Carrying a lower bound's operators from one molecule to another: two V–Cl σ bonds and two lone pairs of VCl₄⁺

VCl₄⁺, tetrahedral at the metal. Bond lengths in Å: V–Cl2, V–Cl5 2.17. We keep 8 electrons in 6 delocalized RHF/def2-SVP orbitals, named by their main parts, and freeze the other 82. Filled in the mean field: 1 = σ(V–Cl2) + σ(V–Cl5), 2 = σ(V–Cl2) − σ(V–Cl5), 3 = p(Cl2) − p(Cl3), 4 = p(Cl2) + p(Cl3). Empty: 5 = σ*(V–Cl2) − σ*(V–Cl5), 6 = σ*(V–Cl2) + σ*(V–Cl5).

Let a_p and b_p remove an up and a down electron from orbital p, and E_pq = a_p†a_q + b_p†b_q. Then H = Σ h_pq E_pq + ½ Σ (pq|rs) (E_pq E_rs − δ_qr E_ps) is defined by these rounded integrals, with h_pq = h_qp and (pq|rs) = (qp|rs) = (rs|pq). Any others are set to zero. That can drop small repulsion integrals. With that and the rounding, this H is only a model of the active space. Energies are in millihartree.
h11 = −2906, h22 = −2916, h33 = −2562, h44 = −2488, h55 = −2591, h66 = −2526, h12 = −223, h13 = 24, h14 = 9, h15 = 122, h16 = −89, h23 = −9, h24 = −13, h25 = −137, h26 = 80, h34 = −221, h35 = −39, h36 = −40, h45 = 38, h46 = 47, h56 = −48
(11|11) = 382, (11|22) = 387, (11|33) = 256, (11|44) = 245, (11|55) = 346, (11|66) = 327, (22|22) = 403, (22|33) = 260, (22|44) = 246, (22|55) = 383, (22|66) = 352, (33|33) = 326, (33|44) = 328, (33|55) = 262, (33|66) = 253, (44|44) = 336, (44|55) = 241, (44|66) = 232, (55|55) = 463, (55|66) = 430, (66|66) = 458
(12|12) = 141, (13|13) = 12, (14|14) = 10, (15|15) = 40, (16|16) = 47, (23|23) = 9, (24|24) = 8, (25|25) = 97, (26|26) = 20, (34|34) = 163, (35|35) = 9, (36|36) = 8, (45|45) = 8, (46|46) = 9, (56|56) = 20
(11|25) = 6, (11|34) = 62, (11|35) = 13, (11|36) = 10, (11|45) = −10, (11|46) = −16, (22|16) = 14, (22|25) = 31, (22|34) = 57, (22|35) = 17, (22|36) = 10, (22|45) = −10, (22|46) = −19, (33|12) = 59, (33|13) = −9, (33|15) = −32, (33|16) = 8, (33|25) = 12, (33|26) = −21, (33|35) = −7, (33|46) = 12, (33|56) = 13, (44|12) = 61, (44|13) = −6, (44|15) = −34, (44|26) = −22, (44|35) = −12, (44|46) = 15, (44|56) = 14, (55|14) = −8, (55|16) = 68, (55|23) = 12, (55|25) = 114, (55|34) = 19, (55|35) = 27, (55|36) = 9, (55|45) = −7, (55|46) = −29, (66|14) = −12, (66|16) = 84, (66|23) = 9, (66|25) = 111, (66|34) = 6, (66|35) = 24, (66|36) = 11, (66|46) = −32
(12|13) = −11, (12|15) = −62, (12|24) = 6, (12|26) = −38, (12|34) = 58, (12|35) = −5, (12|36) = 9, (12|45) = −9, (12|46) = 6, (12|56) = 31, (13|14) = 9, (13|15) = 6, (13|23) = 9, (13|24) = 8, (13|26) = 5, (14|16) = −7, (14|23) = 7, (14|24) = 8, (14|25) = −9, (14|34) = 7, (14|35) = −5, (14|45) = −5, (15|26) = 26, (15|34) = −32, (15|56) = −8, (16|23) = 6, (16|25) = 60, (16|34) = −22, (16|35) = 8, (16|46) = −11, (23|24) = 7, (23|25) = 9, (24|34) = 8, (24|45) = −5, (25|34) = −31, (25|35) = 15, (25|46) = −14, (26|34) = −20, (34|36) = 25, (34|45) = −25, (34|46) = −8, (34|56) = 12

E₀ is the lowest energy of this finite-basis H for 8 electrons with total spin 0. ⟨H⟩ is linear in the moments γ_pq = ⟨E_pq⟩ and Γ(pq|rs) = ⟨E_pq E_rs⟩ − δ_qr γ_ps, the spin-free one- and two-electron reduced density matrices (RDMs). As H is real, we can take the state to be real, with γ_pq = γ_qp and Γ(pq|rs) = Γ(rs|pq) = Γ(qp|sr). Minimizing ⟨H⟩ over all values of the moments that meet a chosen set of necessary conditions is a semidefinite program, and gives a lower bound (the variational 2-RDM method, or bootstrap).

Our operators are the excitations E_pq, the triplet excitations M_pq = √6 b_p†a_q, the singlet pairs S_pq = b_q a_p + b_p a_q, the triplet pairs T_pq = √6 a_q a_p, the hole pairs S† and T†, and c_p = √2 a_p and c†. The square roots only clear fractions. Averaging a state over all directions of its spin leaves γ and Γ unchanged, so we always do so, for trial states too. Then γ and Γ determine the averages of our operators' products. Normal ordering gives
⟨E_pq†E_rs⟩ = δ_pr γ_qs + Γ(qp|rs)
⟨M_pq†M_rs⟩ = 3δ_pr γ_qs − Γ(qp|rs) − 2Γ(qs|rp)
⟨T_pq†T_rs⟩ = Γ(pr|qs) − Γ(ps|qr)
For holes, add 2δ_pq w_rs + 2δ_rs w_pq − δ_ps w_rq − δ_rq w_ps to each Γ(pq|rs), where w = δ − γ.

The N-representability conditions that we impose are:
- Sum rules, two for the number of electrons and one for the total spin: Σ γ_pp = 8, Σ_r Γ(pq|rr) = 7γ_pq and Σ_r Γ(pr|rq) = −2γ_pq.
- Box bounds: 0 ≤ γ_pp ≤ 2, 0 ≤ Γ(pp|qq) ≤ 4, and any other γ is within ±1 and Γ within ±2.
- ⟨A†A⟩ ≥ 0 for each single operator A above.
- The square O†O has ⟨O†O⟩ ≥ 0 for every real combination O of the operators in a chosen basis, so that their moment matrix ⟨A†B⟩ is positive semidefinite. It has a block for each type of operator, and the constant 1 counts as type E. Complete blocks give the P (S, T), Q (S†, T†) and G (E, M) conditions.

This H is small enough to diagonalize, so we do that first. To make a trial state, we take the main kets of the exact lowest state, and optimize and round their amplitudes. This trial state, which we don't normalize, gives an upper bound. In its kets, pq creates the singlet pair a_p†b_q† + a_q†b_p†, and pp creates a_p†b_p†.
ψ = 200|11 22 33 44⟩ − 24|11 33 44 55⟩ − 10|22 33 44 66⟩ − 9|11 22 36 44⟩ + 9|16 22 33 44⟩ − 8|22 33 44 55⟩ + 7|11 25 33 44⟩ + 7|12 33 44 56⟩ − 6|11 33 44 66⟩ − 6|16 25 33 44⟩ + 5|11 23 44 55⟩ + 4|11 25 33 46⟩ + 4|11 26 33 44⟩ − 3|14 22 33 66⟩ − 2|11 22 33 66⟩ − 2|11 22 44 55⟩ − 2|11 33 46 55⟩ + 2|15 22 33 44⟩ − 2|16 22 35 44⟩ + 2|33 44 55 66⟩ + |11 25 36 44⟩ − |12 33 45 66⟩ + |12 36 44 55⟩ + |16 33 44 55⟩
Its energy is U ≈ −14127.288, and its correlation energy, counted from its first ket, is 32. The orbitals hold 1.97, 1.95, 1.99, 2.00, 0.05 and 0.03 electrons, each rounded separately. By the gap we mean U minus the lower bound, and by a gain or loss a rise or fall of the lower bound. We also solve with complete blocks beforehand, and use that bound and E₀ to judge our progress and decide when to stop.

We start from 93 operators, and add 8 by a quick search that, after each solve, takes the candidate with the highest estimated gain per operator. That gives this basis:
Complete blocks: c, c†
Block E: all but E13, E14, E23, E24, E31, E32, E35, E36, E41, E42, E45, E46, E53, E54, E63 and E64
Block M: all but M23, M31, M41, M42, M53, M54, M63 and M64
Block S: all but S13, S14, S23, S24, S35, S36, S45 and S46
Block S†: all but S13†, S14†, S23†, S24†, S35†, S36†, S45† and S46†
Block T: T12, T15, T16, T25, T26, T34, T56
Block T†: T12†, T15†, T16†, T25†, T26†, T34†, T56†
The bound is then −14190.7.

At each step we look for single operators or small groups that would rule out the current minimizer, and shortlist them, mainly by cheap estimates that use ψ. We try each candidate by solving again, and keep the one that raises the bound most per operator. Those that we show or work through are picked afterwards: the winner, and a sample that favours large gains and violations. Choices are made before rounding, and ties or very near ties are broken arbitrarily. Gains, losses and computed bounds follow from the rounded gaps, so a very small gain or loss shows as zero. Moments, matrix entries, weights and other diagnostics are each rounded from unrounded values, so they can disagree in the last digits, or show as zero when small. Numbers are computed in floating point unless they are called proved. Proved bounds are rounded outwards, and the windows between them come from the printed numbers, as do percentages. By the minimizer we mean the optimal moments, taken near their analytic centre if they aren't unique.

In tables, O combines the new operators, and perhaps some already in the basis, so that its square has a negative average at the minimizer.

Steps 1 and 2, showing only what we keep:
step | gap | add | O | ⟨O†O⟩ | in ψ | gain
1 | 63.4 | E64 | E25 − 0.5 E64 | −0.33 | 0.47 | 15.0
2 | 48.4 | E41 | E25 − E41 | −1.7 | 0.06 | 12.3

The dual solution is a certificate: it writes ⟨H⟩ as the bound plus nonnegative terms, such as weighted squares. A term's slack is its value in ψ, so the slacks add up to the gap and show where the bound, or ψ, falls short. In a tight certificate, an operator's square can therefore have a large weight only if the operator nearly annihilates ψ. A certificate's split into squares isn't unique, so squares that we quote in different places can come from different splits. If a square averages to −v at the minimizer, forcing it up to zero should raise the bound by about kv²/2, where k is its stiffness. A new operator often gains more than that, since it allows other squares too. One extra solve gives the stiffness of every square: 1/k = gᵀ(∇²Φ)⁻¹g, where g is the gradient of that average with respect to the independent moments, and Φ = −μ Σ log det is the interior-point solver's barrier, summed over the blocks and scalar inequalities, at the central path's point with μ = gap/200.

Step 3. The gap is 36.1. We try 24 candidates, and show 11.
(a) The minimizer has Γ(12|36) = −0.70 (0.00 in ψ; coefficient 18 in ⟨H⟩, counting every term with this moment), γ33 = 1.87, γ66 = 0.17, Γ(11|66) = 0.25, Γ(16|32) = 0.34, Γ(16|61) = −0.08, Γ(22|33) = 3.55 and Γ(23|32) = −1.78. For O = M16 − 0.9 M23,
⟨O†O⟩ = [3γ66 − 2Γ(11|66) − Γ(16|61)] + 0.81[3γ33 − 2Γ(22|33) − Γ(23|32)] + 1.8[2Γ(12|36) + Γ(16|32)] = 0.09 + 0.23 − 1.91 = −1.59, against 0.13 in ψ.
Adding M23 would give the enlarged matrix the lowest eigenvalue −1.1, whose eigenvector's square has stiffness 16, which suggests a gain of 10. It gains 10.5.
(b) The minimizer has Γ(12|36) = −0.70 (0.00 in ψ; coefficient 18 in ⟨H⟩) and Γ(16|32) = 0.34 (0.00 in ψ; coefficient 12 in ⟨H⟩). For A = T13† and B = T26†,
⟨A†A⟩ = 6 − 3γ11 − 3γ33 + Γ(11|33) − Γ(13|31) = 0
⟨A†B⟩ = Γ(12|36) − Γ(16|32) = −1.04, ⟨B†B⟩ = 6 − 3γ22 − 3γ66 + Γ(22|66) − Γ(26|62) = 0.17
So O = A + 0.9B has ⟨O†O⟩ = −1.7, against 0.09 in ψ.
Adding T13† would give eigenvalue −1.3 and stiffness 14, so we expect 12. It gains 12.9.
(c) The minimizer has Γ(25|64) = 0.17 (−0.01 in ψ; coefficient −28 in ⟨H⟩), γ22 = 1.91, γ55 = 0.18, Γ(25|25) = −0.24, Γ(25|46) = 0.15, Γ(25|52) = −0.06 and Γ(46|64) = −0.12. For O = E46 − 0.9 E25 − 0.2 E52,
⟨O†O⟩ = [γ66 + Γ(46|64)] + 0.81[γ55 + Γ(25|52)] + 0.04[γ22 + Γ(25|52)] − 1.8Γ(25|64) − 0.4Γ(25|46) + 0.36Γ(25|25) = 0.05 + 0.10 + 0.07 − 0.31 − 0.06 − 0.09 = −0.24, against 0.037 in ψ.
Adding E46 would give eigenvalue −0.27 and stiffness 52, so we expect 1.9. It gains 4.3.
Gains from other candidates: E36 → 8.5; E53 → 12.1; E63 → 6.0; M31 → 4.4; M42 → 3.1; S13† → 9.3; S23† → 3.3; T45† → 1.5.
We keep T13†. Since T13† puts an electron into the nearly full p(Cl2) − p(Cl3), it nearly annihilates ψ, and its square averages to only 0.0007 there. The new certificate has T13† in the square of T13† + 0.17 T15† + 0.15 T12† + 0.11 T26† + …, with weight 39, and its cross terms with T13† supply 8.3 of the coefficient 18 of Γ(12|36) in ⟨H⟩.

Step 4. The gap is 23.17. We try 25 candidates, and show 10.
Slack in each block or other part of the certificate, leaving out any that rounds to zero: E 6.5, M 13.8, S 0.6, S† 1.1, T† 1.1, c† 0.1.
Terms with most slack, taking at most one from each block: the square of M13 + 0.56 M36 + 0.4 M15 − 0.3 M65 + … with weight 15 has 5; the square of E25 + 0.62 E16 + 0.58 E66 − 1.5 + … with weight 117 has 3.9; the square of T13† + 0.26 T15† + 0.16 T26† + 0.13 T12† + … with weight 38 has 1.0.
The off-diagonal moments that lower the minimizer's energy most, relative to ψ, are γ46 = −0.23 (0.01 in ψ; coefficient 94 in ⟨H⟩), Γ(25|66) = −0.07 (−0.01 in ψ; coefficient 222 in ⟨H⟩) and Γ(33|46) = −0.54 (0.01 in ψ; coefficient 24 in ⟨H⟩).
add | lowest eigenvector of the enlarged matrix | eigenvalue −v | eigenvector's square in ψ | k | kv²/2 | gain
E23 | 0.7 E23 + 0.3 E25 − 0.3 E44 + 0.2 E66 + … | −0.14 | 0.087 | 99 | 1.0 | 2.70
E32 | 0.7 E32 + 0.7 E16 − 0.2 E15 + 0.1 E55 + … | −0.36 | 0.006 | 24 | 1.6 | 2.84
E42 | 0.7 E42 + 0.3 E43 + 0.3 E65 − 0.3 E15 + … | −0.15 | 0.042 | 76 | 0.86 | 2.54
E46 | 0.7 E46 − 0.5 E25 − 0.3 E16 − 0.2 E55 + … | −0.25 | 0.094 | 65 | 2.0 | 4.42
E53 | 0.7 E25 + 0.5 E16 + 0.3 E66 + 0.2 E53 + … | −0.083 | 0.074 | 510 | 1.8 | 5.10
M31 | 0.7 M31 − 0.5 M15 − 0.5 M26 + 0.1 M16 + … | −0.78 | 0.020 | 14 | 4.3 | 4.49
M41 | 0.7 M41 + 0.3 M25 − 0.2 M32 − 0.2 M26 + … | −0.24 | 0.12 | 14 | 0.40 | 1.68
S35† | 0.7 S35† + 0.7 S11† + 0.09 S25† − 0.09 S44† + … | −0.44 | 0.006 | 20 | 1.9 | 3.23
S36† | 0.7 S36† + 0.6 S12† − 0.3 S11† − 0.1 S44† + … | −0.22 | 0.018 | 44 | 1.1 | 2.43
T36† | 0.7 T36† − 0.7 T12† + 0.1 T34† + 0.1 T26† + … | −0.51 | 0.009 | 8.9 | 1.2 | 2.10
We keep E53.

Steps 5 to 15, showing only what we keep:
step | gap | add | O | ⟨O†O⟩ | in ψ | gain
5 | 18.07 | M31 | M15 − M31 | −1.2 | 0.05 | 4.83
6 | 13.24 | E46 | E46 − 0.7 E25 − 0.2 E52 + 0.1 E33 | −0.17 | 0.058 | 3.80
7 | 9.44 | E45 | E45 − 0.6 E15 − 0.5 E21 | −0.090 | 0.017 | 1.96
8 | 7.48 | M42 | M42 + 0.7 M26 − 0.6 M16 − 0.5 M34 | −0.18 | 0.030 | 0.92
9 | 6.56 | E35 | E35 + 0.8 E16 + 0.1 E52 + 0.1 E53 + 0.1 E61 | −0.043 | 0.021 | 0.89
10 | 5.67 | E36 | E36 + 0.7 E15 + 0.1 E11 | −0.036 | 0.017 | 0.75
11 | 4.92 | E42 | E42 + 0.8 E43 + 0.6 E12 | −0.032 | 0.0085 | 0.67
12 | 4.25 | M63 | M36 + 0.9 M33 − 0.1 M63 | −0.040 | 0.027 | 0.36
13 | 3.89 | M53 | M25 − 0.2 M55 − 0.12 M52 − 0.05 M53 − 0.04 M61 | −0.0067 | 0.0065 | 0.34
14 | 3.55 | M41 | M46 + 0.8 M41 − 0.7 M44 + 0.5 M11 + 0.05 M61 | −0.023 | 0.0095 | 0.30
15 | 3.25 | S46† | S44† + 0.8 S46† − 0.7 S11† + 0.6 S33† + 0.4 S16† | −0.010 | 0.0028 | 0.16

With 15 operators added, the gap is 3.09. We stop here, and accept this gap against the 1.155 that complete blocks would leave. We try removing each operator in turn, and drop 27 that add little. We keep these, with a gap of 3.18:
Block E: all but E13, E14, E23, E24, E31, E32, E44, E54 and E63
Block M: all but M23, M44, M54 and M64
Block S: S11, S16, S22, S25, S44, S55, S66
Block S†: all but S13†, S14†, S23†, S24†, S35†, S36† and S45†
Block T†: T12†, T13†, T15†, T16†, T25†, T26†, T34†, T56†

The sum-of-squares certificate for the conditions that we chose, rounded to rational numbers and verified in exact arithmetic, proves E₀ ≥ −14130.48. These are some of its main squares:
weight | operator | slack
150 | E25 + 0.65 E16 + 0.46 E66 − 1 + … | 0.73
121 | S12† − 0.29 S11† − 0.28 S22† − 0.27 S15† + … | 0.05
33 | T15† + 0.63 T26† + 0.11 T16† − 0.09 T12† + … | 0.05
28 | S11† + 0.7 S22† − 0.38 S25† − 0.32 S16† + … | 0.09
Since E25 puts an electron into the nearly full orbital 2, it nearly annihilates ψ, and its square averages to only 0.055 there.

With the trial state, we have proved −14130.48 ≤ E₀ ≤ −14127.28, a window of 3.20, or 10% of ψ's correlation energy. Our earlier diagonalization gave E₀ ≈ −14127.80, so the lower bound is off by 2.68 and the upper by 0.52.

The next molecule: Aminoacetonitrile (C₂H₄N₂, SMILES NCC#N, with its heavy atoms numbered from the left). Bond lengths in Å: N1–H5, N1–H6 1.01. We keep 8 electrons in 6 delocalized RHF/6-31G* orbitals, named by their main parts, and freeze the other 22. Filled in the mean field: 1 = σ(N1–H5) + σ(N1–H6) + sp(N1), 2 = σ(N1–H5) − σ(N1–H6), 3 = sp(N1), 4 = sp(N4). Empty: 5 = σ*(N1–H5) − σ*(N1–H6), 6 = σ*(N1–H5) + σ*(N1–H6). We choose molecules whose active orbitals, when localized, have the same pattern of σ and π bonds, if any. We number each one's orbitals to match the last as well as we can, by their integrals and mean-field density, and carry each operator over by those numbers. H now has these integrals:
h11 = −4087, h22 = −3612, h33 = −3463, h44 = −2218, h55 = −2760, h66 = −2728, h13 = −8, h14 = −2, h16 = −539, h25 = −481, h34 = 19, h36 = 119, h46 = −6
(11|11) = 686, (11|22) = 600, (11|33) = 565, (11|44) = 139, (11|55) = 573, (11|66) = 590, (22|22) = 592, (22|33) = 524, (22|44) = 141, (22|55) = 570, (22|66) = 535, (33|33) = 650, (33|44) = 140, (33|55) = 526, (33|66) = 482, (44|44) = 762, (44|55) = 140, (44|66) = 141, (55|55) = 583, (55|66) = 531, (66|66) = 557
(12|12) = 146, (13|13) = 79, (15|15) = 53, (16|16) = 119, (23|23) = 28, (25|25) = 135, (26|26) = 67, (35|35) = 36, (36|36) = 33, (56|56) = 115
(11|13) = −14, (11|16) = 133, (11|25) = 73, (11|34) = −6, (11|36) = −18, (22|13) = −11, (22|16) = 71, (22|25) = 73, (22|34) = −6, (22|36) = −14, (33|13) = 54, (33|16) = 117, (33|25) = 133, (33|34) = −8, (33|36) = −34, (44|13) = −9, (44|34) = 12, (55|13) = −2, (55|16) = 64, (55|25) = 76, (55|34) = −6, (55|36) = −10, (66|13) = −33, (66|16) = 84, (66|25) = 27, (66|34) = −5, (66|36) = −13
(12|15) = −7, (12|23) = −9, (12|26) = −45, (12|35) = 47, (12|56) = 110, (13|16) = 8, (13|25) = 39, (13|36) = 18, (15|23) = 22, (15|26) = 49, (15|56) = −33, (16|25) = 90, (16|34) = −2, (16|36) = −31, (23|26) = 13, (23|35) = 13, (23|56) = −20, (25|34) = −2, (25|36) = −33, (26|35) = −22, (26|56) = −62, (35|56) = 36

As before, we first diagonalize H, solve with complete blocks, and make a trial state:
ψ = 100|11 22 33 44⟩ − 7|11 33 44 55⟩ − 5|22 33 44 66⟩ − 4|11 33 44 66⟩ + 3|12 33 44 56⟩ − 2|11 22 44 55⟩ − 2|11 22 44 66⟩ − 2|11 23 44 56⟩ − 2|13 22 44 66⟩ − 2|22 33 44 55⟩ − |16 25 33 44⟩
Its energy is U ≈ −16176.247, and its correlation energy, counted from its first ket, is 36. The orbitals hold 1.99, 1.98, 2.00, 2.00, 0.02 and 0.02 electrons, each rounded separately.

With the same 89 operators, the bound is −16186.96 and the gap is 10.71. This is what removing some of them would lose, for the last H and for this one:
operator | loss before | loss now
E51 | 0.86 | 0.17
E65 | 0.75 | 1.40
E66 | 20.70 | 0.00
M35 | 2.44 | 2.19
M62 | 0.98 | 2.53
S46† | 0.17 | 0.00

Step 1. The gap is 10.71. We try 28 candidates, and show 10.
(a) The minimizer has γ55 = 0.029 (0.018 in ψ) and Γ(23|65) = 0.031 (0.010 in ψ; coefficient −40 in ⟨H⟩). For A = T35† and B = T26†,
⟨A†A⟩ = 6 − 3γ33 − 3γ55 + Γ(33|55) − Γ(35|53) = 0
⟨A†B⟩ = Γ(23|65) − Γ(25|63) = 0.049, ⟨B†B⟩ = 6 − 3γ22 − 3γ66 + Γ(22|66) − Γ(26|62) = 0.04
So O = A − 0.7B has ⟨O†O⟩ = −0.049, against 0.0055 in ψ.
Adding T35† would give eigenvalue −0.035 and stiffness 2900, so we expect 1.8. It gains 2.72.
(b) The minimizer has Γ(23|65) = 0.031 (0.010 in ψ; coefficient −40 in ⟨H⟩), Γ(56|65) = −0.009 (0.006 in ψ; coefficient 115 in ⟨H⟩), γ33 = 1.985, γ66 = 0.026 and Γ(23|32) = −1.968. For O = E23 − E56,
⟨O†O⟩ = [γ33 + Γ(23|32)] + [γ66 + Γ(56|65)] − 2Γ(23|65) = 0.017 + 0.017 − 0.062 = −0.028, against 0.025 in ψ.
Adding E23 would give eigenvalue −0.026 and stiffness 5400, so we expect 1.8. It gains 3.45.
(c) The minimizer has Γ(23|23) = 0.015 (0.004 in ψ; coefficient 28 in ⟨H⟩), γ22 = 1.974 and Γ(22|33) = 3.941. For O = M32 + 0.7 M23,
⟨O†O⟩ = [3γ22 − 2Γ(22|33) − Γ(23|32)] + 0.49[3γ33 − 2Γ(22|33) − Γ(23|32)] − 4.2Γ(23|23) = 0.008 + 0.020 − 0.063 = −0.035, against 0.015 in ψ.
Adding M23 would give eigenvalue −0.030 and stiffness 2100, so we expect 0.95. It gains 1.25.
Gains from other candidates: E32 → 3.81; E63 → 4.12; S33 → 1.15; S13† → 0.58; S23† → 1.11; T16 and T36 → 0.02; T36† → 2.53.
We keep E63.

Step 2. The gap is 6.59. We try 27 candidates, and show 11.
Slack by part: single operators 0.6, E 2.2, M 2.4, S 0.3, S† 0.6, T† 0.5.
Terms with most slack: the square of E16 + 0.97 E25 − 0.36 E36 − 0.47 + … with weight 196 has 1.0; the square of M36 − 0.84 M25 − 0.83 M16 − 0.66 M22 + … with weight 20 has 0.7; the square of S33† + 0.83 S11† + 0.52 S22† + 0.34 S25† + … with weight 41 has 0.5.
(a) The minimizer has Γ(23|65) = 0.027 (0.010 in ψ; coefficient −40 in ⟨H⟩), γ22 = 1.975, γ55 = 0.027, Γ(23|32) = −1.972 and Γ(56|65) = −0.006. For O = E32 − 0.7 E65,
⟨O†O⟩ = [γ22 + Γ(23|32)] + 0.49[γ55 + Γ(56|65)] − 1.4Γ(23|65) = 0.003 + 0.010 − 0.038 = −0.025, against 0.0035 in ψ.
Adding E32 would give eigenvalue −0.026 and stiffness 4900, so we expect 1.7. It gains 2.63.
(b) The minimizer has Γ(23|23) = 0.013 (0.004 in ψ; coefficient 28 in ⟨H⟩). For A = M32 and B = M23,
⟨A†A⟩ = 3γ22 − 2Γ(22|33) − Γ(23|32) = 0.004
⟨A†B⟩ = −3Γ(23|23) = −0.038, ⟨B†B⟩ = 3γ33 − 2Γ(22|33) − Γ(23|32) = 0.048
So O = A + 0.6B has ⟨O†O⟩ = −0.024, against 0.011 in ψ.
Adding M23 would give eigenvalue −0.021 and stiffness 3100, so we expect 0.68. It gains 0.82.
(c) The minimizer has γ55 = 0.027 (0.018 in ψ) and Γ(23|56) = 0.015 (0.005 in ψ; coefficient −40 in ⟨H⟩). For A = T36† and B = T25†,
⟨A†A⟩ = 6 − 3γ33 − 3γ66 + Γ(33|66) − Γ(36|63) = 0
⟨A†B⟩ = Γ(23|56) − Γ(26|53) = 0.024, ⟨B†B⟩ = 6 − 3γ22 − 3γ55 + Γ(22|55) − Γ(25|52) = 0.006
So O = A − 0.9B has ⟨O†O⟩ = −0.038, against 0.0058 in ψ.
Adding T36† would give eigenvalue −0.028 and stiffness 3900, so we expect 1.5. It gains 2.33.
Gains from other candidates: E23 → 2.22; E31 → 0.21; S33 → 0.71; S36 → 0.03; S35† → 0.88; S36† → 0.88; T25 and T36 → 0.03; T35† → 2.25.
We keep E32. The new certificate has E32 in the square of E32 − 0.78 E65 − 0.42 E12 − 0.38 E56 + …, with weight 115.

With 2 operators added, the gap is 3.96. We stop here, and accept this gap against the 1.965 that complete blocks would leave. We try removing each operator in turn, and drop 24 that add little. We keep these, with a gap of 4.06:
Block E: all but E13, E14, E23, E24, E31, E34, E42, E44, E45, E54 and E64
Block M: all but M14, M23, M24, M34, M42, M44, M45, M46, M54, M55, M64 and M66
Block S: S11, S22, S55, S66
Block S†: S11†, S12†, S16†, S22†, S25†, S33†, S55†, S56†, S66†
Block T†: T15†, T16†, T25†, T26†

The sum-of-squares certificate for the conditions that we chose, rounded to rational numbers and verified in exact arithmetic, proves E₀ ≥ −16180.31. These are some of its main squares:
weight | operator | slack
336 | E16 + 0.62 E25 + 0.3 E33 − 1.49 + … | 0.39
150 | E25 − 0.39 E36 + 0.17 E33 − 0.51 + … | 0.22
69 | M16 + 0.63 M25 − 0.21 M33 − 0.14 M11 + … | 0.13
49 | S22† + 0.75 S11† + 0.1 S55† + 0.09 S25† + … | 0.09
To see why S22† and S55† go together, note that S22†|11 33 44 55⟩ = S55†|11 22 33 44⟩. These kets have amplitudes −7 and 100 in ψ, so they cancel in S22† + 0.07 S55†. Its square averages to 0.0064 in ψ, against 0.026 for S22† alone.

With the trial state, we have proved −16180.31 ≤ E₀ ≤ −16176.24, a window of 4.07, or 11% of ψ's correlation energy. Our earlier diagonalization gave E₀ ≈ −16176.89, so the lower bound is off by 3.42 and the upper by 0.65.

Here is a summary, with the gap that each H has if we give it the final basis, or complete blocks:
molecule | gap at first | added | dropped | kept | gap then | with the final basis | with complete blocks
1 | 63.4 | 15 | 27 | 89 | 3.18 | 1069 | 1.155
2 | 10.71 | 2 | 24 | 67 | 4.06 | 4.06 | 1.965